Three-index conditions on a few orbitals: CuH₂, (7e, 5o)

The model geometry is C2v, with these bond lengths in Å: each Cu–H 1.53. Angle: H1–Cu–H2 126°. H is the Coulomb Hamiltonian of 7 electrons in the 5 natural orbitals of a ²B₂ CASSCF/cc-pVDZ solution, with 12 inner orbitals (6 a₁, 1 a₂, 3 b₁, 2 b₂) kept full. This finite model is defined by its integrals in double precision, and its lower bounds say nothing about the continuum.

Orbitals (C2v labels; main atomic weights):
1 (a₁): σ(Cu–H); H 1s 69%, Cu 4s 28%
2 (a₁): Cu 3d
3 (b₂): σ(Cu–H); H 1s 78%, Cu 3d 17%
4 (b₂): σ*(Cu–H); Cu 3d 83%, H 1s 15%
5 (a₁): σ*(Cu–H); Cu 4s 56%, H 1s 22%, non-valence 21%

The determinant Φ with occupations |22210⟩ and unpaired spins up lies at −1640.0545 hartree. E is H's lowest doublet eigenvalue, in millihartree (mEh) from there, and −E will be called the correlation energy. On which orbitals must T1 and T2′ be imposed to mend the DQG lower bound?

Energy bounds are rounded outwards (lower ones down, upper ones up). The gaps and percentages that follow come from the printed numbers, and are rounded up where marked ≤.

⟨H⟩ is linear in the one- and two-electron density matrices (the moments), so its minimum under conditions that every state obeys is a lower bound, here certified in interval arithmetic. The minimizing moments are called the optimum. With annihilators a, occupations n = a†a and their total N, ⟨B†B⟩ ≥ 0 for any linear combination B of monomials aa (D), a†a† (Q) or a†a (G). For aaa (T1) or a†aa (T2), the three-electron terms cancel in ⟨B†B + BB†⟩ ≥ 0. T2′ is ⟨B†B + CC†⟩ ≥ 0, where C is of type a†aa and B adds single annihilators to it. With S_z = S = 1/2, the sum rules are ⟨X(N↑ − 4)⟩ = ⟨X(N↓ − 3)⟩ = ⟨XS₊⟩ = 0 for X = 1 or a†a.

Full CI (20 ²B₂ functions) gives a state Ψ with the leading weights |22210⟩ 0.978, |21121⟩ 0.015, |22012⟩ 0.0027, |20212⟩ 0.0013, |02212⟩ 0.0013, |12121⟩ 0.0011 and occupations 1.996, 1.982, 1.978, 1.016, 0.028. Ψ proves E ≤ −21.1311 and is numerically exact, so a lower bound's gap to that is its own slack. DQG gives E ≥ −21.687 in 0.07 s, a gap of 0.5559 mEh, or 2.6% of the correlation energy.

Restricted to k orbitals, T1 and T2′ are matrices with one row for each operator, or C(2k,3) + 2k C(2k,2) + 2k rows. The DQG optimum, with (uncertified) occupations 1.995, 1.979, 1.978, 1.018, 0.030, violates them by over 10⁻⁵ on 4 of the 10 pairs, 9 of the 10 triples and 5 of the 5 quadruples of orbitals. An eigenvalue is the least value of a condition's mean square over B with coefficients of norm 1. Each line below adds the conditions on one of the most violated sets to DQG, or on all sets of a size at once, as separate matrices.
orbitals | rows | lowest eigenvalue | E ≥ | DQG gap closed
{2,5} | 32 | −0.0012 | −21.590 | 17%
{3,4} | 32 | −0.00088 | −21.657 | 5.4%
{2,3,5} | 116 | −0.0017 | −21.550 | 25%
{1,2,5} | 116 | −0.0017 | −21.476 | 38%
{1,2,3} | 116 | −0.0014 | −21.607 | 14%
{2,3,4,5} | 288 | −0.0028 | −21.1909 | 89%
{1,2,3,5} | 288 | −0.0024 | −21.370 | 57%
{1,3,4,5} | 288 | −0.0019 | −21.405 | 51%
{1,2,4,5} | 288 | −0.0018 | −21.412 | 49%
all pairs | 320 | – | −21.581 | 19%
all triples | 1160 | – | −21.455 | 42%
all quadruples | 1440 | – | −21.1399 | 98%

Now grow the best of those quadruples, 2 [Cu 3d], 3 [σ(Cu–H)] and 4, 5 [σ*(Cu–H)], by adding each time the orbital that exposes the lowest eigenvalue. The DQG optimum violates T1 on the set. For B = a₅↑a₄↓a₃↓ (braces are anticommutators), {B†, B} = n₃↓n₄↓n₅↑ + (1−n₃↓)(1−n₄↓)(1−n₅↑) = 1 − n₃↓ − n₄↓ − n₅↑ + n₃↓n₄↓ + n₃↓n₅↑ + n₄↓n₅↑ has the mean 0.0012 in Ψ, but −0.0003 in that optimum.
The DQG optimum violates T2′ on the set. For B = a†₅↑a₅↓a₂↓, {B†, B} = n₂↓(1−n₅↑)n₅↓ + (1−n₂↓)n₅↑(1−n₅↓) = n₅↑ − n₂↓n₅↑ + n₂↓n₅↓ − n₅↑n₅↓ has the mean 0.0005 in Ψ, but −0.0012 in that optimum. With 288 rows on {2,3,4,5} (0.2 s), E ≥ −21.1909: 89% of the DQG gap is closed.

Orbital 1 [σ(Cu–H)] comes last. The previous optimum violates T2′ on the enlarged set. Take B₁ = a†₂↑a₄↓a₁↓, B₂ = a†₁↑a₄↓a₂↓ and B₃ = a†₁↑a₄↓a₁↓.
rounded mean of | Ψ | optimum
{B₁†, B₁} = n₁↓(1−n₂↑)n₄↓ + (1−n₁↓)n₂↑(1−n₄↓) = n₂↑ − n₁↓n₂↑ + n₁↓n₄↓ − n₂↑n₄↓ | 0.00991 | 0.00962
{B₂†, B₂} = (1−n₁↑)n₂↓n₄↓ + n₁↑(1−n₂↓)(1−n₄↓) | 0.00146 | 0.00150
{B₃†, B₃} = (1−n₁↑)n₁↓n₄↓ + n₁↑(1−n₁↓)(1−n₄↓) | 0.00018 | 0.00013
{B₁†, B₂} = −[n₄↓ + (1−n₄↓)]a†₁↑a†₁↓a₂↓a₂↑ = −a†₁↑a†₁↓a₂↓a₂↑ | −0.00132 | −0.00135
{B₁†, B₃} = −[n₁↓n₄↓ − (1−n₁↓)(1−n₄↓)]a†₁↑a₂↑ = (1 − n₁↓ − n₄↓)a†₁↑a₂↑ | 0.00077 | 0.00088
{B₂†, B₃} = [(1−n₁↑)n₄↓ − n₁↑(1−n₄↓)]a†₂↓a₁↓ = −(n₁↑ − n₄↓)a†₂↓a₁↓ | 0.00007 | 0.00027
For B = B₁ + 2B₂ − 6B₃, the last column gives ⟨B†B + BB†⟩ = 0.00962 + 4×0.00150 + 36×0.00013 − 4×0.00135 − 12×0.00088 − 24×0.00027 = −0.00214, against 0.00603 in Ψ. With 580 rows on {1,2,3,4,5} (0.4 s), E ≥ −21.1312: 99.98% of the DQG gap is closed, and 0.0001 mEh (≤ 0.00048% of the correlation energy) is left.

Leaving one orbital out loses part of the full gain, from DQG to T1 and T2′ on all orbitals:
orbital | occupation in Ψ | E ≥ | share of the full gain lost
1 [σ(Cu–H)] | 1.996 | −21.1909 | 11%
2 [Cu 3d] | 1.982 | −21.405 | 49%
3 [σ(Cu–H)] | 1.978 | −21.412 | 51%
4 [σ*(Cu–H)] | 1.016 | −21.370 | 43%
5 [σ*(Cu–H)] | 0.028 | −21.388 | 46%

So 4 of the 5 orbitals, with 50% of the rows, bring 89% of what all 5 gain.